A Lovász matrix for seven Pauli strings on three qubits

Each site has a spin ½ with Pauli matrices X, Y, Z, and a string is a product of these. Enclose the lowest eigenvalue E₀ of
  (a) H = X₁ + 4Z₁ − 2Z₁X₃ + 2Z₂Z₃ − 4Y₁X₂X₃ − 2Z₁Y₂X₃ + 4X₁Z₂Y₃
  (b) H = −3X₁ − 3Z₁ + 3Z₁X₃ − Z₂Z₃ − 3Y₁X₂X₃ + 2Z₁Y₂X₃ − X₁Z₂Y₃

Bounds are rounded outwards (lower ones down, upper ones up). Percentages come from the rounded numbers as printed.

(a) These terms anticommute:
  X₁ with Z₁, Z₁X₃, Y₁X₂X₃, Z₁Y₂X₃
  Z₁ with Y₁X₂X₃, X₁Z₂Y₃
  Z₁X₃ with Z₂Z₃, Y₁X₂X₃
  Z₂Z₃ with X₁Z₂Y₃
  Y₁X₂X₃ with X₁Z₂Y₃
  Z₁Y₂X₃ with X₁Z₂Y₃
On any set of mutually anticommuting strings P, Σ⟨P⟩² ≤ 1, because the operator Σ⟨P⟩P has the mean Σ⟨P⟩² and squares to that same number. These inequalities can be added with weights. The weighted sets
  2 × {X₁, Z₁, Y₁X₂X₃}
  1 × {X₁, Z₁X₃, Y₁X₂X₃}
  4 × {Z₁X₃, Z₂Z₃}
  8 × {Z₁, Y₁X₂X₃, X₁Z₂Y₃}
  4 × {Z₁Y₂X₃, X₁Z₂Y₃}
add up to 3⟨X₁⟩² + 10⟨Z₁⟩² + 5⟨Z₁X₃⟩² + 4⟨Z₂Z₃⟩² + 11⟨Y₁X₂X₃⟩² + 4⟨Z₁Y₂X₃⟩² + 12⟨X₁Z₂Y₃⟩² ≤ 19. By Cauchy–Schwarz, with each squared coupling divided by its coefficient in that sum,
  ⟨H⟩² ≤ 19·(1/3 + 16/10 + 4/5 + 4/4 + 16/11 + 4/4 + 16/12) = 23579/165,
so E₀ ≥ −11.9543.

The strings Z₁X₃, Z₂Z₃, X₁Z₂Y₃, Z₁, X₁ form an odd cycle in which only neighbours anticommute, so such sets need not be optimal. Write H = Σ hₖPₖ, in the order of H's terms. For a real symmetric N ⪰ 0, the operator Σ NₖₗPₖPₗ is a sum of squares, and the entries of anticommuting pairs drop out of it. With Nₖₗ = −3hₖhₗ for commuting pairs, take N =
  [11, −3, −9, −6, −5, 1, −12]
  [−3, 43, 24, −24, −35, 24, 14]
  [−9, 24, 35, −27, −13, −12, 24]
  [−6, −24, −27, 41, 24, 12, −10]
  [−5, −35, −13, 24, 36, −24, −3]
  [1, 24, −12, 12, −24, 50, −7]
  [−12, 14, 24, −10, −3, −7, 21]
It is positive semidefinite, since
  xᵀNx = (1/11)(11x₁ − 3x₂ − 9x₃ − 6x₄ − 5x₅ + x₆ − 12x₇)² + (1/957)(118x₂ + 156x₃ − 182x₄ − 93x₅ − 65x₆ + 87x₇)² + (1/1856)(67x₂ + 64x₃ − 65x₄ − 56x₅ − 17x₆)² + (1/30912)(−163x₂ + 161x₄ + 312x₅ − 79x₆)² + (1/128639)(−1709x₂ + 1598x₅ − 2381x₆)² + (3/226916)(227x₂ + 284x₆)² + (275/284)x₂².
All cross terms cancel in 3H² + Σ NₖₗPₖPₗ = 3·61 + 237. So H² ≤ 140 and E₀ ≥ −2√35 ≥ −11.8322.

For an upper bound, take the state (unnormalized, with Z = 1 on ↑):
  i|↑↑↑⟩ + (−3 + i)|↑↑↓⟩ + (1 − 2i)|↑↓↑⟩ + |↑↓↓⟩ + (−2 − i)|↓↑↑⟩ + 6|↓↑↓⟩ + (−1 − 6i)|↓↓↑⟩ + 2i|↓↓↓⟩ on sites 1, 2 and 3, with ⟨X₁⟩ = −16/99, ⟨Z₁⟩ = −65/99, ⟨Z₁X₃⟩ = 52/99, ⟨Z₂Z₃⟩ = −7/9, ⟨X₁Z₂Y₃⟩ = −38/99, ⟨Y₁X₂X₃⟩ = 20/33, ⟨Z₁Y₂X₃⟩ = 8/9
This gives ⟨H⟩ = −16/99 + 4·(−65/99) − 2·(52/99) + 2·(−7/9) − 4·(20/33) − 2·(8/9) + 4·(−38/99) = −1102/99 ≤ −11.1313.

Hence −11.8322 ≤ E₀ ≤ −11.1313, a gap of 6.3% of the trial energy's depth below the spectrum's mean (at 0). Numerically (uncertified) E₀ ≈ −11.2167, so the lower bound has 88% of the slack.

(b) The weighted sets
  5 × {X₁, Z₁, Y₁X₂X₃}
  3 × {X₁, Z₁X₃, Y₁X₂X₃}
  2 × {Z₁X₃, Z₂Z₃}
  3 × {Z₁Y₂X₃, X₁Z₂Y₃}
add up to 8⟨X₁⟩² + 5⟨Z₁⟩² + 5⟨Z₁X₃⟩² + 2⟨Z₂Z₃⟩² + 8⟨Y₁X₂X₃⟩² + 3⟨Z₁Y₂X₃⟩² + 3⟨X₁Z₂Y₃⟩² ≤ 13. By Cauchy–Schwarz,
  ⟨H⟩² ≤ 13·(9/8 + 9/5 + 9/5 + 1/2 + 9/8 + 4/3 + 1/3) = 6253/60,
so E₀ ≥ −10.2087.

With Nₖₗ = −3hₖhₗ for commuting pairs, take N =
  [11, −2, −4, −9, 8, 1, −9]
  [−2, 43, 27, −9, 17, 18, 5]
  [−4, 27, 42, −13, 1, −18, 9]
  [−9, −9, −13, 15, −9, 6, 6]
  [8, 17, 1, −9, 17, 18, −7]
  [1, 18, −18, 6, 18, 43, −4]
  [−9, 5, 9, 6, −7, −4, 9]
It is positive semidefinite, since
  xᵀNx = (1/9)(−9x₁ + 5x₂ + 9x₃ + 6x₄ − 7x₅ − 4x₆ + 9x₇)² + (1/2)(2x₁ + 3x₂ + 5x₃ − 3x₄ + x₅ − 3x₆)² + (1/234)(−47x₂ − 69x₃ + 39x₄ − 17x₅ + 25x₆)² + (1/234)(25x₂ + 6x₃ + 19x₅ + 34x₆)² + (1/2682)(251x₂ + 149x₅ + 278x₆)² + (2/1341)(9x₂ + 7x₆)² + (2/9)x₆².
All cross terms cancel in 3H² + Σ NₖₗPₖPₗ = 3·42 + 180. So H² ≤ 102 and E₀ ≥ −√102 ≥ −10.0996.

For an upper bound, take the state:
  7|↑↑↑⟩ + (−4 + i)|↑↑↓⟩ + 4i|↑↓↑⟩ − 6i|↑↓↓⟩ + (3 + i)|↓↑↑⟩ + (−1 + i)|↓↑↓⟩ + i|↓↓↓⟩ on sites 1, 2 and 3, with ⟨X₁⟩ = 40/131, ⟨Z₁⟩ = 105/131, ⟨Z₁X₃⟩ = −100/131, ⟨Z₂Z₃⟩ = 61/131, ⟨X₁Z₂Y₃⟩ = 28/131, ⟨Y₁X₂X₃⟩ = 58/131, ⟨Z₁Y₂X₃⟩ = −122/131
This gives ⟨H⟩ = −3·(40/131) − 3·(105/131) + 3·(−100/131) − 61/131 − 3·(58/131) + 2·(−122/131) − 28/131 = −1242/131 ≤ −9.4809.

Hence −10.0996 ≤ E₀ ≤ −9.4809, a gap of 6.5% of the trial energy's depth below the spectrum's mean (at 0). Numerically E₀ ≈ −9.5518, so the lower bound has 89% of the slack.